Consistent marginals for a spin-½ chain with XYY, X and Z terms

Each site n ∈ ℤ has a spin ½, with Pauli matrices Xₙ, Yₙ, Zₙ, and

H = Σₙ [−XₙYₙ₊₁Yₙ₊₂ − 1.5 Xₙ + 0.5 Zₙ].

Bound the ground-state energy per site, e, by requiring a cluster's density matrix to look translation invariant.

Gaps and percentages come from the printed, rounded numbers, unless stated otherwise.

On sites 1, 2, 3, sharing each term equally among its copies gives

K = −X₁Y₂Y₃ − (1/2) (X₁ + X₂ + X₃) + (1/6) (Z₁ + Z₂ + Z₃),

whose translates add up to H. The lowest of the 8 levels of K is −1.9707. The lowest is a root of 36λ⁴ − 172λ² + 125. So e ≥ −1.971 (bounds are verified and rounded outwards). Averaged over translations, the true state has the same reduced density matrix (marginal) on sites 1, 2 and on 2, 3, and minimizing ⟨K⟩ under that condition raises the bound to −1.768. To see what matters, each row below requires one more operator to have the same mean on all its copies in the cluster. Each was picked for its gain and simplicity, from up to 13 tried at that step.

operator | copies' means in the previous optimal density matrix | e ≥ | part of the full gain so far | lost if only this row is dropped (from unrounded values)
YₙYₙ₊₁ | 0.00, 0.67 | −1.824 | 72% | 20%
Xₙ | 0.803, 0.768, 0.832 | −1.819 | 75% | 18%
XₙZₙ₊₁ | −0.33, −0.55 | −1.787 | 91% | 13%
Zₙ | −0.37, −0.24, −0.20 | −1.768 | 100% | 10%

The multipliers of these conditions add terms that cancel between translates. Rounded, they give the certificate

K′ = −X₁Y₂Y₃ − 0.15 X₁ − 1.2 X₂ − 0.15 X₃ + 0.1 Z₂ + 0.4 Z₃ − 0.2 Y₁Y₂ + 0.2 Y₂Y₃ + 0.35 X₁Z₂ − 0.35 X₂Z₃.

The lowest of the 8 levels of K′ is −1.7713. So e ≥ −1.772. The last row's −1.768 uses the multipliers before rounding, in a separate certificate.

Matrix-product states of bond dimension χ give e ≤ −1.7184 (χ = 2), −1.719597 (χ = 4) and −1.719610 (χ = 8 to 32). The best product state found has −1.590449, so the correlation energy is about 0.129161. The table's three lower bounds impose no condition, equal means for the terms of H, and equal marginals. The gap from the third to −1.719610 is given relative to the correlation energy.

cluster | states | no condition | terms of H | marginals | gap | time
1, 2, 3 | 8 | −1.971 | −1.871 | −1.768 | 37% | 0.2 s
1…4 | 16 | −1.845 | −1.733 | −1.7254 | 4.5% | 0.01 s
1…5 | 32 | −1.800 | −1.7286 | −1.719663 | 0.041% | 0.03 s
1…6 | 64 | −1.780 | −1.7254 | −1.719627 | 0.013% | 0.1 s
1…7 | 128 | −1.768 | −1.7241 | −1.719627 | 0.013% | 2 s

Hence −1.719627 ≤ e ≤ −1.719610. The lower bound comes from the marginals on sites 1…7, by a separate certificate that is not printed. On sites 1…7, operators outside H close 99.6% of the gap left at −1.7241.

uncertified mean | optimum on 3 spins | on 7 | trial state
XₙYₙ₊₁Yₙ₊₂ | 0.408 | 0.254 | 0.253
Xₙ | 0.836 | 0.884 | 0.884
Zₙ | −0.210 | −0.279 | −0.279
YₙYₙ₊₁ | 0.283 | 0.248 | 0.248
XₙZₙ₊₁ | −0.303 | −0.353 | −0.353

The optimum has entropy under 0.01 bits on sites 1, 2, 3 but 0.36 on 1, 2, a drop that no translation-invariant state can have. On 1…7 the drop is 0.23 bits.

With coefficient g on O = Zₙ, equal marginals within sites 1…6 and freshly optimized trial states with χ ≤ 16 give:

g | e ≥ | e ≤ | product state | gap | ⟨O⟩ at the optimum | in the trial state
0.25 | −1.666607 | −1.666591 | −1.538600 | 0.013% | −0.143 | −0.143
0.5 | −1.719627 | −1.719610 | −1.590449 | 0.013% | −0.279 | −0.279
0.75 | −1.805036 | −1.805024 | −1.678331 | 0.0095% | −0.402 | −0.402
1 | −1.919043 | −1.919007 | −1.802776 | 0.031% | −0.508 | −0.507
1.5 | −2.21547 | −2.21530 | −2.12132 | 0.18% | −0.667 | −0.667